Interstitial ordering on the fluorite lattice, with a hard core, V₃, V₃′ and ε_B

The infinite fluorite lattice has sites (0,0,0) of type A and (1,1,−1), (1,1,1) of type B, repeated with periods (2,2,0), (2,0,2) and (0,2,2), with metric R² = x² + y² + z². Each site has an occupation n = 0 or 1, and H = Σ V nᵢnⱼ, counting each pair once, with couplings labelled by symmetry class. No two particles may form a pair of class 1 or 2. A particle also costs ε_B on type B. The particles model guest atoms in the octahedral (A) and tetrahedral (B) holes of an fcc metal, ignoring any lower symmetry of the host.

class | R² | example | pairs per site
1 | 3 | (0,0,0) to (1,1,1), A–B | 8/3
2 | 4 | (−1,1,1) to (1,1,1), B–B | 2
3 | 8 | (−1,−1,1) to (1,1,1), B–B | 4
3′ | 8 | (0,0,0) to (2,2,0), A–A | 2

Bound the least energy per site E₀ at each filling θ from 0 to 1/4, for (V₃, V₃′, ε_B) = (2, 1, 1).

With spatial averages θ = ⟨n⟩ and P = ⟨nᵢnⱼ⟩, the energy per site is E = 4V₃P₃ + 2V₃′P₃′ + (2/3)ε_B θ_B. An inequality that holds in every state of a small cluster can be averaged over all the cluster's symmetry images. That makes it a linear constraint on these moments in any configuration, periodic or not. Below, a, b, c, … are the values on a cluster's sites, in order, and brackets give the classes of their pairs. Coexisting domains of two structures attain the chord between their points (θ, E). Kanamori's method proves a chord to be E₀ by writing E minus the chord as a sum of nonnegative terms. Overall θ = (θ_A + 2θ_B)/3.

For (2, 1, 1), E = (2/3)θ_B + 8P₃ + 2P₃′. A search of periodic cells suggests these structures, with moments (θ_A, θ_B, P₃, P₃′):
I: the empty lattice; (0, 0, 0, 0); θ = 0, E = 0
II: particles only at (0,0,0), with periods (4,0,0), (0,4,0), (0,0,4) (12-site cell); (1/4, 0, 0, 0); θ = 1/12, E = 0
III: particles only where 3x + 5y − z ≡ 0, 15 mod 20 (15-site cell); (1/5, 1/10, 0, 0); θ = 2/15, E = 1/15
IV: particles only at (0,4,−4), (1,1,−3), (0,−2,−2), (2,4,−2), (−1,3,−1), (0,0,0), (4,0,0), (2,6,0), (−1,−3,1), (3,3,1), (2,−4,2), (0,2,2), (−2,4,2), (1,−1,3), (5,1,3), (1,5,3), (0,−4,4), (2,2,4), (−1,3,5), (2,0,6), with periods (8,0,0), (4,6,6), (4,6,−6) (108-site cell); (1/3, 1/9, 0, 2/27); θ = 5/27, E = 2/9
V: particles only at (0,0,0), (2,2,0), (0,2,2), (3,3,3), (1,1,5), with periods (4,4,0), (4,0,4), (0,4,4) (24-site cell); (3/8, 1/8, 0, 1/8); θ = 5/24, E = 1/3
VI: particles only at (0,0,0), (−2,2,0), (1,3,1), (0,−2,2), (2,0,2), (−1,1,3), with periods (4,4,0), (4,0,4), (0,4,4) (24-site cell); (1/2, 1/8, 0, 1/4); θ = 1/4, E = 7/12

Chord I–II is exact, as E = (2/3)θ_B + 8P₃ + 2P₃′ ≥ 0.
On the 15-site cluster a (2,0,−2), b (1,−1,−1), c (3,−1,−1), d (1,1,−1), e (3,1,−1), f (2,−2,0), g (0,0,0), k (4,0,0), l (2,2,0), m (1,−1,1), o (3,−1,1), p (1,1,1), r (3,1,1), s (2,0,2), t (0,2,2) [types ABBBBAAAABBBBAA], add these lines, whose means follow the arrows:
  −4(g + l + s + t) → −16θ_A
  b + c + e + o − 3(d + m + p + r) → −8θ_B
  4(dm + dr + mr) → 12P₃
  5(gl + gs + ls) + 4(gt + lt + st) + af + ag + ak + al + fg + fk + fs + kl + ks → 36P₃′
  4(dt + mt + rt) + 3(ds + gr + lm) − (am + ao + ap + ar + bk + bl + bs + cg + cl + cs + df + dk + ef + eg + es + fp + fr + go + km + kp + lo) → 0, in a further class 4, with R² = 11
Over 313 allowed states the least sum is −4, so L₁ = 1 − 4θ_A − 2θ_B + 3P₃ + 9P₃′ ≥ 0.
Chord II–III is exact, as E − ((4/3)θ − 1/9) = (1/9)L₁ + (23/3)P₃ + P₃′ ≥ 0.
On the 14-site cluster a (2,0,−2), b (1,−1,−1), c (3,−1,−1), d (1,1,−1), e (3,1,−1), f (2,−2,0), g (0,0,0), k (4,0,0), l (2,2,0), m (1,−1,1), o (3,−1,1), p (1,1,1), r (3,1,1), s (2,0,2) [types ABBBBAAAABBBBA], add:
  −(a + f + g + k + l + s) → −6θ_A
  −(b + c + d + e + m + o + p + r) → −8θ_B
  be + bo + bp + cd + cm + cr + dm + dr + eo + ep + mr + op → 12P₃
  af + ag + ak + al + fg + fk + fs + gl + gs + kl + ks + ls → 12P₃′
Over 166 allowed states the least sum is −2, so L₂ = 1 − 3θ_A − 4θ_B + 6P₃ + 6P₃′ ≥ 0.
Chord III–IV is exact, as E − (3θ − 1/3) = (1/3)L₂ + 6P₃ ≥ 0.
On a (1,−1,−1), b (3,−1,−1), c (1,1,−1), d (3,1,−1), e (0,0,0), f (2,2,0), g (1,−1,1), k (3,−1,1), l (1,1,1), m (3,1,1), o (2,0,2) [types BBBBAABBBBA], add:
  −2(e + f + o) → −6θ_A
  3b − (a + d + k) − 3(c + g + l + m) → −12θ_B
  3(cg + cm + gm) + ad + ak + al + dk + dl + kl − (bc + bg + bm) → 12P₃
  2(ef + eo + fo) → 6P₃′
  2(co + em + fg) − 2(be + bf + bo) → 0, in class 4
  am + ck + dg − 3bl → 0, in a further class 5, with R² = 12
Over 67 allowed states the least sum is −3, so L₃ = 1 − 2θ_A − 4θ_B + 4P₃ + 2P₃′ ≥ 0.
On a cluster of 24 sites, optimized weights (not listed), checked on all 13,798 allowed states, give L₄ = 45 − 125θ_A − 120θ_B + 108P₃ + 138P₃′ ≥ 0.
Chord IV–V is not proved: E − ((24/5)θ − 932/1365) = (5/42)L₂ + (27/65)L₃ + (3/910)L₄ + (2397/455)P₃ ≥ 0 falls 22/1365 short, at moments (30/91, 23/182, 0, 15/182) for which no structure was found.
On a (3,−1,−1), b (1,1,−1), c (0,0,0), d (2,2,0), e (1,−1,1), f (1,1,1), g (3,1,1), k (2,0,2) [types BBAABBBA], add:
  −(c + d + k) → −3θ_A
  2a − (b + e + f + g) → −2θ_B
  be + bg + eg − (ab + ae + ag) → 0, in class 3
  cd + ck + dk → 3P₃′
  bk + cg + de − (ac + ad + ak) → 0, in class 4
Over 38 allowed states the least sum is −1, so L₅ = 1 − 3θ_A − 2θ_B + 3P₃′ ≥ 0.
Chord V–VI is exact, as E − (6θ − 11/12) = (3/4)L₃ + (1/6)L₅ + 5P₃ ≥ 0.

So at chemical potential μ the ground state has θ = 1/12 for 0 < μ < 4/3 and θ = 2/15 for 4/3 < μ < 3. This leaves out the structures next to an unproved chord. A linear program at fixed θ also bounds E₀, starting from the range that the one-site moments leave each term alone (Fréchet's inequalities). The table gives its bound at the θ of II, III, IV, V and VI as larger clusters are admitted, and the worst gap there, relative to |E| = 7/12 of VI.

θ | 1/12 | 2/15 | 5/27 | 5/24 | 1/4 | gap
each term alone (Fréchet) | 0 | 0 | 1/54 | 1/24 | 1/12 | 86%
plus L on ≤ 8 sites | 0 | 1/30 | 1/9 | 7/48 | 5/24 | 64%
plus L on ≤ 11 sites | 0 | 1/30 | 7/36 | 1/3 | 7/12 | 5.7%
plus L on ≤ 14 sites | 0 | 1/15 | 2/9 | 1/3 | 7/12 | 0
plus L on ≤ 15 sites | 0 | 1/15 | 2/9 | 1/3 | 7/12 | 0
plus L on ≤ 24 sites | 0 | 1/15 | 2/9 | 1/3 | 7/12 | 0

The searches whose results were kept took 1 s, with candidate clusters and inequalities already listed.